Cutting an acyclic C₁₂H₁₄ non-Kekulé diradical into fragments: lower bounds in the Hubbard model

The molecule is C₁₂H₁₄, with the SMILES [CH2]C(=C)C=CC=C(C=C)C([CH2])=C. Its 12 carbons, numbered in that order, have one π orbital each, and the 11 bonds are 1–2–3, 4–5–6–7–8–9, 10–11, 2–4, 7–10 and 10–12. The Hamiltonian is H = −t Σ hᵢⱼ + U Σ nᵢ↑nᵢ↓, where hᵢⱼ = Σσ (c†ᵢσ cⱼσ + h.c.) hops along a bond. Here t = 1 and U = 6, so energies are in units of t.

We bound E₀, the lowest energy of this finite lattice model with 12 π electrons, using interacting pieces of at most six atoms.

Bounds are rounded outwards (lower ones down, upper ones up, after a tiny safety margin that can shift even round values). Gaps and percentages come from the printed numbers.

From above, the best determinant found, which breaks spin symmetry with |n↑ − n↓| up to 0.95, gives −3.546 and a Lanczos vector of spin 0 over 853,776 determinants gives E₀ ≤ −4.532, with a hopping energy of −8.27. For a lower bound, put xᵢ = nᵢ − 1 and qᵢ = xᵢ²/2. Since Σxᵢ = 0, the on-site terms equal 6Σqᵢ. If H is cut into pieces, E₀ is at least the sum of their lowest eigenvalues, each taken over all electron numbers N and spins S (Anderson's bound).

Start with the stars (an atom and its neighbours). A piece that lies inside a larger one is dropped. Each term is shared equally among those of the seven pieces that contain it.

piece | how many | N, S | energy ≥
−(h₁₂ + h₂₃) − (1/2)h₂₄ + 6(q₁ + q₃) + 3q₂ + 2q₄ | 1 | 4, 1 | −1.2496
−(1/2)(h₂₄ + h₄₅) + 3q₂ + 2(q₄ + q₅) | 1 | 3, 1/2 | −0.5712
−(1/2)(h₄₅ + h₅₆) + 2(q₄ + q₅ + q₆) | 1 | 3, 1/2 | −0.6181
−(1/2)(h₅₆ + h₆₇) + 2(q₅ + q₆) + (3/2)q₇ | 1 | 3, 1/2 | −0.6500
−(1/2)(h₆₇ + h₇₈ + h₇,₁₀) + 2q₆ + (3/2)q₇ + 3(q₈ + q₁₀) | 1 | 4, 1 | −0.7852
−(1/2)h₇₈ − h₈₉ + (3/2)q₇ + 3q₈ + 6q₉ | 1 | 3, 1/2 | −0.8901
−(1/2)h₇,₁₀ − (h₁₀,₁₁ + h₁₀,₁₂) + (3/2)q₇ + 3q₁₀ + 6(q₁₁ + q₁₂) | 1 | 4, 1 | −1.2626

So E₀ ≥ −1.2496 − 0.5712 − 0.6181 − 0.6500 − 0.7852 − 0.8901 − 1.2626 = −6.0268. The pieces' ground states disagree: ⟨h₂₄⟩ is 0.56 in {1, 2, 3, 4} but 0.83 in {2, 4, 5} (the symmetry-averaged trial state has 0.57), and ⟨q₇⟩ is 0.028 in {7, 10, 11, 12} but 0.116 in {6, 7, 8, 10} (the trial state has 0.072). Moving a little of a term to the piece where it contributes the higher energy raises the sum.

The next table tunes the shares, then adds a free-electron piece that spans the whole graph (its minimum is −Σ|one-electron levels|), and then lets overlapping pieces trade terms Sᵢ·Sⱼ, xᵢxⱼ and longer hops that cancel in the sum.

pieces | how many | atoms in each | equal | tuned | free piece | trades | gap/hopping energy | seconds
bonds | 11 | 2 | −10.636 | −10.426 | −9.392 | −9.392 | 59% | 1.6
stars | 7 | 3–4 | −6.027 | −5.099 | −5.099 | −5.046 | 6.2% | 3.0
connected triples | 13 | 3 | −6.882 | −6.047 | −6.047 | −5.953 | 17% | 4.3
connected sets of four | 15 | 4 | −6.792 | −4.979 | −4.979 | −4.889 | 4.3% | 9.0
bonds with all their neighbours | 6 | 4–6 | −6.055 | −4.809 | −4.809 | −4.761 | 2.8% | 18

For the bonds with all their neighbours, the three steps remove 82%, 0% and 3% of the equal shares' gap.

Here is a whole certificate on the bonds with all their neighbours, with the shares from the column “tuned” rounded. One piece is left with no terms. A piece's slack is its mean in the trial state less its bound.

piece | copies | N, S | energy ≥ | slack
−(h₁₂ + h₂₃ + h₂₄) − 0.4h₄₅ + 6(q₁ + q₂ + q₃) + 4.8q₄ − 0.25q₅ | 1 | 5, 1/2 | −1.451 | 0.040
−0.6h₄₅ − h₅₆ − 0.45h₆₇ + 1.2q₄ + 6.25q₅ + 5.5q₆ − 0.3q₇ | 1 | 3, 1/2 or 5, 1/2 | −0.987 | 0.132
0.1q₆ + 0.05q₇ | 1 | 2, 0 or 2, 1 | −0.001 | 0.010
−0.3h₆₇ − 0.85h₇₈ − 0.2h₇,₁₀ − h₈₉ + 0.4q₆ + 3.4q₇ + 6(q₈ + q₉) | 1 | 5, 1/2 | −1.064 | 0.060
−0.25h₆₇ − 0.15h₇₈ − 0.8h₇,₁₀ − (h₁₀,₁₁ + h₁₀,₁₂) + 2.85q₇ + 6(q₁₀ + q₁₁ + q₁₂) | 1 | tie, 5 to 7 electrons | −1.325 | 0.053

So E₀ ≥ −1.451 − 0.987 − 0.001 − 1.064 − 1.325 = −4.828. The slacks add up to 0.295, which is this certificate's gap up to rounding, and 45% of that lies in the piece on {4, 5, 6, 7}. The best entry in the table of all the cuts gives −4.761 ≤ E₀ ≤ −4.532.